A lower bound worked in full for H₂CAlH with C–H at 2.2 Å, (4e, 4o)

The model geometry is planar C2v, with these bond lengths in Å: Al–C 1.79; C–H1, C–H2 1.09; Al–H3 1.57. Angles: C–Al–H3 180°, H1–C–Al 123°. From there C–H1 and C–H2 are set to 2.2 Å, the pieces moving rigidly. H is the Coulomb Hamiltonian of 4 electrons in the 4 natural orbitals of a ¹A₁ CASSCF/cc-pVDZ solution, with 9 inner orbitals (6 a₁, 2 b₁, 1 b₂) kept full.

Orbitals (C2v labels; main atomic weights):
1 (a₁): σ(C–H); H1/H2 1s 45%, C 2p 40%
2 (b₂): σ(C–H); H1/H2 1s 55%, C 2p 38%
3 (a₁): σ*(C–H); H1/H2 1s 54%, C 2p 29%
4 (b₂): σ*(C–H); C 2p 48%, H1/H2 1s 45%

With E_pq = Σ_σ a†_pσ a_qσ, and leaving out the constant energy of the nuclei and inner orbitals, H = Σ h_pq E_pq + ½ Σ (pq|rs)(E_pq E_rs − δ_qr E_ps). The integrals below, rounded to whole millihartrees (mEh), define this finite model, whose lower bounds say nothing about the continuum. Those not related to them by permutation symmetry are zero.
h₁₁ = −1305, h₂₂ = −1225, h₃₃ = −1164, h₄₄ = −1112, h₁₃ = −145, h₂₄ = 98
(11|11) = 363, (22|22) = 328, (33|33) = 379, (44|44) = 369, (11|22) = 327, (11|33) = 364, (11|44) = 340, (22|33) = 333, (22|44) = 338, (33|44) = 349
(12|12) = 84, (13|13) = 121, (14|14) = 50, (23|23) = 77, (24|24) = 108, (34|34) = 87
(11|13) = 57, (11|24) = −26, (12|14) = 42, (12|23) = −62, (12|34) = −82, (13|22) = 10, (13|24) = −97, (13|33) = 40, (13|44) = 36, (14|23) = −61, (14|34) = −45, (22|24) = −11, (23|34) = 65, (24|33) = −7, (24|44) = −42

Enclose its lowest singlet energy E by a trial state and a certificate short enough to check.

Energy bounds are rounded outwards (lower ones down, upper ones up), and floors on eigenvalues and the certificate's constant are rounded down. Gaps come from the printed energies.

The determinant Φ with occupations |2200⟩ has E₀ = 2h₁₁ + 2h₂₂ + (11|11) + (22|22) + 4(11|22) − 2(12|12) = −3229. These orthogonal functions have its spin:
E₃₁²Φ/2, with coupling to Φ (13|13) = 121, lies −2h₁₁ + 2h₃₃ − (11|11) + (33|33) − 4(11|22) + 4(22|33) + 2(12|12) − 2(23|23) = 336 above it
E₄₂²Φ/2, with coupling to Φ (24|24) = 108, lies −2h₂₂ + 2h₄₄ − (22|22) + (44|44) − 4(11|22) + 4(11|44) + 2(12|12) − 2(14|14) = 387 above it
E₃₂E₄₁Φ, with squared norm 4 and coupling to Φ −2(13|24) + 4(14|23) = −50
E₃₁²E₄₂²Φ/4, with coupling to Φ 0
On Φ and these, H − E₀ has the lower triangle [0; 121, 336; 108, 0, 387; −50, 358, 358, 1604; 0, 108, 121, −50, 647]. The coefficients 1, −0.45, −0.38, 0.18, 0.14 give E ≤ −3229 − 156.3792/1.4961 ≤ −3333.52. Full CI, which is numerically exact, gives E ≤ −3380.147, so the correlation energy E₀ − E is 151.147 mEh.

On 4 electrons, H is a sum over pairs of K = (h + h′)/3 + v, where h and h′ act on the pair's two electrons and v is their repulsion. A singlet has on average 3 singlet and 3 triplet pairs. Each costs at least K's lowest eigenvalue for its spin (the D condition). The normalized pair 11 has 2×(−1305)/3 + 363 = −507.0, and 12 has (−1305 − 1225)/3 + 327 ± 84. Here are K's blocks, as rounded lower triangles, each with a floor on its eigenvalues that was proved by exact elimination.
Singlet 11, 13, 22, 24, 33, 44: [−507.0; 12.3, −338.0; 84.0, −87.7, −488.7; 59.4, −143.0, 30.6, −333.0; 121.0, −11.8, 77.0, 91.9, −397.0; 50.0, −63.6, 108.0, −13.2, 87.0, −372.3] ≥ −618.3
Singlet 12, 14, 23, 34: [−432.3; 48.7, −415.7; −100.3, −179.0, −386.3; −158.0, −57.3, 90.7, −322.7] ≥ −590.4
Triplet 12, 14, 23, 34: [−600.3; −35.3, −515.7; −23.7, 15.0, −540.3; −36.0, 32.7, 39.3, −496.7] ≥ −619.7
Triplet 13, 24: [−580.0; −21.0, −549.0] ≥ −590.7
So E ≥ −3×618.3 − 3×619.7 = −3714.0, a gap of 221% of the correlation energy.

Holes give the Q condition. The full shell has the Fock elements F₁₁ = −1305 + 363 + 2×327 − 84 + 2×364 − 121 + 2×340 − 50 = 865, F₂₂ = −1225 + 328 + 2×327 − 84 + 2×333 − 77 + 2×338 − 108 = 830, F₃₃ = −1164 + 379 + 2×364 − 121 + 2×333 − 77 + 2×349 − 87 = 1022, F₄₄ = −1112 + 369 + 2×340 − 50 + 2×338 − 108 + 2×349 − 87 = 1066, F₁₃ = 151 and F₂₄ = −128, and the energy tr(h + F) = −1023. Its 4 holes have −F for h and the same repulsion, and form 3 singlet and 3 triplet pairs.
Singlet 11, 13, 22, 24, 33, 44: [−213.7; 9.4, −144.0; 84.0, −87.7, −225.3; 59.4, −143.0, 44.8, −186.0; 121.0, −14.6, 77.0, 91.9, −302.3; 50.0, −63.6, 108.0, 0.9, 87.0, −341.7] ≥ −451.6
Singlet 12, 14, 23, 34: [−154.0; 58.7, −253.7; −102.3, −179.0, −207.3; −158.0, −59.3, 100.7, −260.0] ≥ −415.1
Triplet 12, 14, 23, 34: [−322.0; −25.3, −353.7; −21.7, 15.0, −361.3; −36.0, 30.7, 29.3, −434.0] ≥ −454.6
Triplet 13, 24: [−386.0; −21.0, −402.0] ≥ −416.5
So E ≥ −1023 − 3×451.6 − 3×454.6 = −3741.6, a gap of 239%.

Subtracting squares first does better. Let γ_pq = ⟨E_pq⟩ and Γ_pq,rs = Σ_στ ⟨a†_pσ a†_qτ a_sτ a_rσ⟩ = Γ_qp,sr = Γ_rs,pq in a real state, so that ⟨H⟩ = Σ h_pq γ_pq + ½ Σ (pr|qs) Γ_pq,rs. ‖B‖² is ⟨B†B⟩ summed over any spin components, and P†_pq = a†_p↑a†_q↓ + a†_q↑a†_p↓ (one term if p = q).
s₁ = ‖P†₂₃ − 0.95P†₁₂ − 0.83P†₁₄ + 0.5P†₃₄‖² = 5.6828 − 1.5914γ₁₁ − 1.9025γ₂₂ − 1.25γ₃₃ − 0.9389γ₄₄ + 2.73γ₁₃ − 2.577γ₂₄ + 0.9025Γ₁₂,₁₂ + 0.9025Γ₁₂,₂₁ + 0.6889Γ₁₄,₁₄ + 0.6889Γ₁₄,₄₁ + Γ₂₃,₂₃ + Γ₂₃,₃₂ + 0.25Γ₃₄,₃₄ + 0.25Γ₃₄,₄₃ + 1.577Γ₁₂,₁₄ − 1.9Γ₁₂,₂₃ − 1.9Γ₁₂,₃₂ − 0.95Γ₁₂,₃₄ + 1.577Γ₁₂,₄₁ − 0.95Γ₁₂,₄₃ − 1.66Γ₁₄,₂₃ − 1.66Γ₁₄,₃₂ − 0.83Γ₁₄,₃₄ − 0.83Γ₁₄,₄₃ + Γ₂₃,₃₄ + Γ₂₃,₄₃
s₂ = ‖E₁₃ − 0.92E₂₄ + 0.55E₃₁ − 0.5E₄₂‖² = 0.3025γ₁₁ + 0.25γ₂₂ + γ₃₃ + 0.8464γ₄₄ + 1.3025Γ₁₃,₃₁ + 1.0964Γ₂₄,₄₂ + 1.1Γ₁₁,₃₃ − 2.012Γ₁₂,₃₄ − 2.39Γ₁₄,₃₂ + 0.92Γ₂₂,₄₄
s₃ = ‖P†₂₂ + 0.98P†₁₁ + 0.51P†₃₃ + 0.35P†₄₄‖² = 2.343 − 0.9604γ₁₁ − γ₂₂ − 0.2601γ₃₃ − 0.1225γ₄₄ + 0.4802Γ₁₁,₁₁ + 0.5Γ₂₂,₂₂ + 0.13005Γ₃₃,₃₃ + 0.06125Γ₄₄,₄₄ + 0.98Γ₁₁,₂₂ + 0.4998Γ₁₁,₃₃ + 0.343Γ₁₁,₄₄ + 0.51Γ₂₂,₃₃ + 0.35Γ₂₂,₄₄ + 0.1785Γ₃₃,₄₄
s₄ = ‖P†₁₃ − 0.72P†₂₂ − 0.71P†₂₄ − 0.2P†₄₄‖² = 3.5666 − γ₁₁ − 1.0225γ₂₂ − γ₃₃ − 0.5441γ₄₄ − 1.3064γ₂₄ + Γ₁₃,₁₃ + Γ₁₃,₃₁ + 0.2592Γ₂₂,₂₂ + 0.5041Γ₂₄,₂₄ + 0.5041Γ₂₄,₄₂ + 0.02Γ₄₄,₄₄ − 1.44Γ₁₃,₂₂ − 1.42Γ₁₃,₂₄ − 1.42Γ₁₃,₄₂ − 0.4Γ₁₃,₄₄ + 1.0224Γ₂₂,₂₄ + 0.144Γ₂₂,₄₄ + 0.284Γ₂₄,₄₄
s₅ = ‖E₁₄ + 0.72E₂₁ − 0.62E₄₃ − 0.56E₃₄‖² = 0.5184γ₁₁ + 0.3844γ₃₃ + 1.3136γ₄₄ + 0.5184Γ₁₂,₂₁ + Γ₁₄,₄₁ + 0.698Γ₃₄,₄₃ + 1.44Γ₁₁,₂₄ − 0.8064Γ₁₃,₂₄ − 1.24Γ₁₃,₄₄ − 0.8928Γ₁₄,₂₃ − 1.12Γ₁₄,₄₃ + 0.6944Γ₃₃,₄₄
s₆ = ‖P†₁₂ + 0.73P†₂₃ − 0.53P†₁₄ − 0.42P†₃₄‖² = 3.9804 − 1.2809γ₁₁ − 1.5329γ₂₂ − 0.7093γ₃₃ − 0.4573γ₄₄ − 1.9052γ₁₃ + 1.6732γ₂₄ + Γ₁₂,₁₂ + Γ₁₂,₂₁ + 0.2809Γ₁₄,₁₄ + 0.2809Γ₁₄,₄₁ + 0.5329Γ₂₃,₂₃ + 0.5329Γ₂₃,₃₂ + 0.1764Γ₃₄,₃₄ + 0.1764Γ₃₄,₄₃ − 1.06Γ₁₂,₁₄ + 1.46Γ₁₂,₂₃ + 1.46Γ₁₂,₃₂ − 0.84Γ₁₂,₃₄ − 1.06Γ₁₂,₄₁ − 0.84Γ₁₂,₄₃ − 0.7738Γ₁₄,₂₃ − 0.7738Γ₁₄,₃₂ + 0.4452Γ₁₄,₃₄ + 0.4452Γ₁₄,₄₃ − 0.6132Γ₂₃,₃₄ − 0.6132Γ₂₃,₄₃
s₇ = ‖P†₁₃ + 0.84P†₂₂ + 0.48P†₂₄ + 0.24P†₄₄‖² = 3.224 − γ₁₁ − 0.936γ₂₂ − γ₃₃ − 0.288γ₄₄ − 1.0368γ₂₄ + Γ₁₃,₁₃ + Γ₁₃,₃₁ + 0.3528Γ₂₂,₂₂ + 0.2304Γ₂₄,₂₄ + 0.2304Γ₂₄,₄₂ + 0.0288Γ₄₄,₄₄ + 1.68Γ₁₃,₂₂ + 0.96Γ₁₃,₂₄ + 0.96Γ₁₃,₄₂ + 0.48Γ₁₃,₄₄ + 0.8064Γ₂₂,₂₄ + 0.2016Γ₂₂,₄₄ + 0.2304Γ₂₄,₄₄
s₈ = ‖E₄₃ − 0.85E₂₁ + 0.83E₁₄ − 0.73E₃₄‖² = 0.7225γ₁₁ + γ₃₃ + 1.2218γ₄₄ + 0.7225Γ₁₂,₂₁ + 0.6889Γ₁₄,₄₁ + 1.5329Γ₃₄,₄₃ − 1.411Γ₁₁,₂₄ + 1.241Γ₁₃,₂₄ + 1.66Γ₁₃,₄₄ − 1.7Γ₁₄,₂₃ − 1.2118Γ₁₄,₄₃ − 1.46Γ₃₃,₄₄

In ⟨H⟩ − 59s₁ − 36s₂ − 67s₃ − 73.8s₄ − 20s₅ − 16.1s₆ − 4.4s₇ − s₈, these coefficients change:
constant: −5.6828×59 − 2.343×67 − 3.5666×73.8 − 3.9804×16.1 − 3.224×4.4 ≥ −833.76
γ₁₁: −1305 + 1.5914×59 − 0.3025×36 + 0.9604×67 + 73.8 − 0.5184×20 + 1.2809×16.1 + 4.4 − 0.7225×1 ≈ −1069.92
γ₂₂: −1225 + 1.9025×59 − 0.25×36 + 67 + 1.0225×73.8 + 1.5329×16.1 + 0.936×4.4 ≈ −950.49
γ₃₃: −1164 + 1.25×59 − 36 + 0.2601×67 + 73.8 − 0.3844×20 + 0.7093×16.1 + 4.4 − 1 ≈ −1027.89
γ₄₄: −1112 + 0.9389×59 − 0.8464×36 + 0.1225×67 + 0.5441×73.8 − 1.3136×20 + 0.4573×16.1 + 0.288×4.4 − 1.2218×1 ≈ −1057.58
γ₁₃: −290 − 2.73×59 + 1.9052×16.1 ≈ −420.4
γ₂₄: 196 + 2.577×59 + 1.3064×73.8 − 1.6732×16.1 + 1.0368×4.4 ≈ 422.08
Γ₁₁,₁₁: 181.5 − 0.4802×67 ≈ 149.33
Γ₁₂,₁₂: 327 − 0.9025×59 − 16.1 ≈ 257.65
Γ₁₂,₂₁: 84 − 0.9025×59 − 0.5184×20 − 16.1 − 0.7225×1 ≈ 3.56
Γ₁₃,₁₃: 364 − 73.8 − 4.4 = 285.8
Γ₁₃,₃₁: 121 − 1.3025×36 − 73.8 − 4.4 = −4.09
Γ₁₄,₁₄: 340 − 0.6889×59 − 0.2809×16.1 ≈ 294.83
Γ₁₄,₄₁: 50 − 0.6889×59 − 20 − 0.2809×16.1 − 0.6889×1 ≈ −15.86
Γ₂₂,₂₂: 164 − 0.5×67 − 0.2592×73.8 − 0.3528×4.4 ≈ 109.82
Γ₂₃,₂₃: 333 − 59 − 0.5329×16.1 ≈ 265.42
Γ₂₃,₃₂: 77 − 59 − 0.5329×16.1 ≈ 9.42
Γ₂₄,₂₄: 338 − 0.5041×73.8 − 0.2304×4.4 ≈ 299.78
Γ₂₄,₄₂: 108 − 1.0964×36 − 0.5041×73.8 − 0.2304×4.4 ≈ 30.31
Γ₃₃,₃₃: 189.5 − 0.13005×67 ≈ 180.79
Γ₃₄,₃₄: 349 − 0.25×59 − 0.1764×16.1 ≈ 331.41
Γ₃₄,₄₃: 87 − 0.25×59 − 0.698×20 − 0.1764×16.1 − 1.5329×1 ≈ 53.92
Γ₄₄,₄₄: 184.5 − 0.06125×67 − 0.02×73.8 − 0.0288×4.4 ≈ 178.79
Γ₁₁,₂₂: 84 − 0.98×67 = 18.34
Γ₁₁,₂₄: 84 − 1.44×20 + 1.411×1 ≈ 56.61
Γ₁₁,₃₃: 121 − 1.1×36 − 0.4998×67 ≈ 47.91
Γ₁₁,₄₄: 50 − 0.343×67 ≈ 27.02
Γ₁₂,₁₄: −52 − 1.577×59 + 1.06×16.1 ≈ −127.98
Γ₁₂,₂₃: −124 + 1.9×59 − 1.46×16.1 ≈ −35.41
Γ₁₂,₃₂: 20 + 1.9×59 − 1.46×16.1 ≈ 108.59
Γ₁₂,₃₄: −194 + 0.95×59 + 2.012×36 + 0.84×16.1 ≈ −51.99
Γ₁₂,₄₁: 84 − 1.577×59 + 1.06×16.1 ≈ 8.02
Γ₁₂,₄₃: −122 + 0.95×59 + 0.84×16.1 ≈ −52.43
Γ₁₃,₂₂: −124 + 1.44×73.8 − 1.68×4.4 = −25.12
Γ₁₃,₂₄: −164 + 1.42×73.8 + 0.8064×20 − 0.96×4.4 − 1.241×1 ≈ −48.54
Γ₁₃,₄₂: −122 + 1.42×73.8 − 0.96×4.4 ≈ −21.43
Γ₁₃,₄₄: −90 + 0.4×73.8 + 1.24×20 − 0.48×4.4 − 1.66×1 ≈ −39.45
Γ₁₄,₂₃: −164 + 1.66×59 + 0.8928×20 + 0.7738×16.1 + 1.7×1 ≈ −34.05
Γ₁₄,₃₂: −194 + 1.66×59 + 2.39×36 + 0.7738×16.1 ≈ 2.44
Γ₁₄,₃₄: 72 + 0.83×59 − 0.4452×16.1 ≈ 113.8
Γ₁₄,₄₃: −90 + 0.83×59 + 1.12×20 − 0.4452×16.1 + 1.2118×1 ≈ −24.59
Γ₂₂,₂₄: −22 − 1.0224×73.8 − 0.8064×4.4 ≈ −101
Γ₂₂,₃₃: 77 − 0.51×67 = 42.83
Γ₂₂,₄₄: 108 − 0.92×36 − 0.35×67 − 0.144×73.8 − 0.2016×4.4 ≈ 39.92
Γ₂₃,₃₄: 130 − 59 + 0.6132×16.1 ≈ 80.87
Γ₂₃,₄₃: −14 − 59 + 0.6132×16.1 ≈ −63.13
Γ₂₄,₄₄: −84 − 0.284×73.8 − 0.2304×4.4 ≈ −105.97
Γ₃₃,₄₄: 87 − 0.1785×67 − 0.6944×20 + 1.46×1 ≈ 62.61
Sharing each, unrounded, among its equal moments gives new integrals, and a new K.
Singlet 11, 13, 22, 24, 33, 44: [−414.63; −18.48, −417.56; 18.34, −17.76, −414.03; 40.03, −34.98, 28.07, −339.26; 47.91, −42.52, 42.83, 91.92, −323.69; 27.02, −27.90, 39.92, 24.55, 62.61, −347.46] ≥ −435.49
Singlet 12, 14, 23, 34: [−412.26; 10.37, −430.19; −33.47, −15.80, −384.62; −52.21, −25.46, 79.22, −309.83] ≥ −435.44
Triplet 12, 14, 23, 34: [−419.38; 2.35, −398.48; −1.93, −18.24, −403.46; 0.22, −0.87, 1.65, −417.66] ≥ −419.71
Triplet 13, 24: [−409.38; −13.56, −399.89] ≥ −419.01
So E ≥ −833.76 − 3×435.49 − 3×419.71 = −3399.36, a gap of 13%, and with the short trial state −3399.36 ≤ E ≤ −3333.52.

What each square buys, with the weights optimized afresh each time:
square | E ≥ with those up to it | E ≥ with all but it
s₁ | −3609 | −3552.1
s₂ | −3544.6 | −3527.0
s₃ | −3470.8 | −3496.5
s₄ | −3454.8 | −3462.4
s₅ | −3430.8 | −3434.0
s₆ | −3401.4 | −3428.9
s₇ | −3399.5 | −3401.2
s₈ | −3398.5 | −3399.5

A semidefinite program over all squares of aa, a†a† and a†a (DQG) certifies −3383.69 (a gap of 2.3%, in 0.04 s). Adding T1 and T2′, the sums of two squares of cubic operators whose three-electron terms cancel, gives −3380.191 (a gap of 0.029%, in 0.1 s).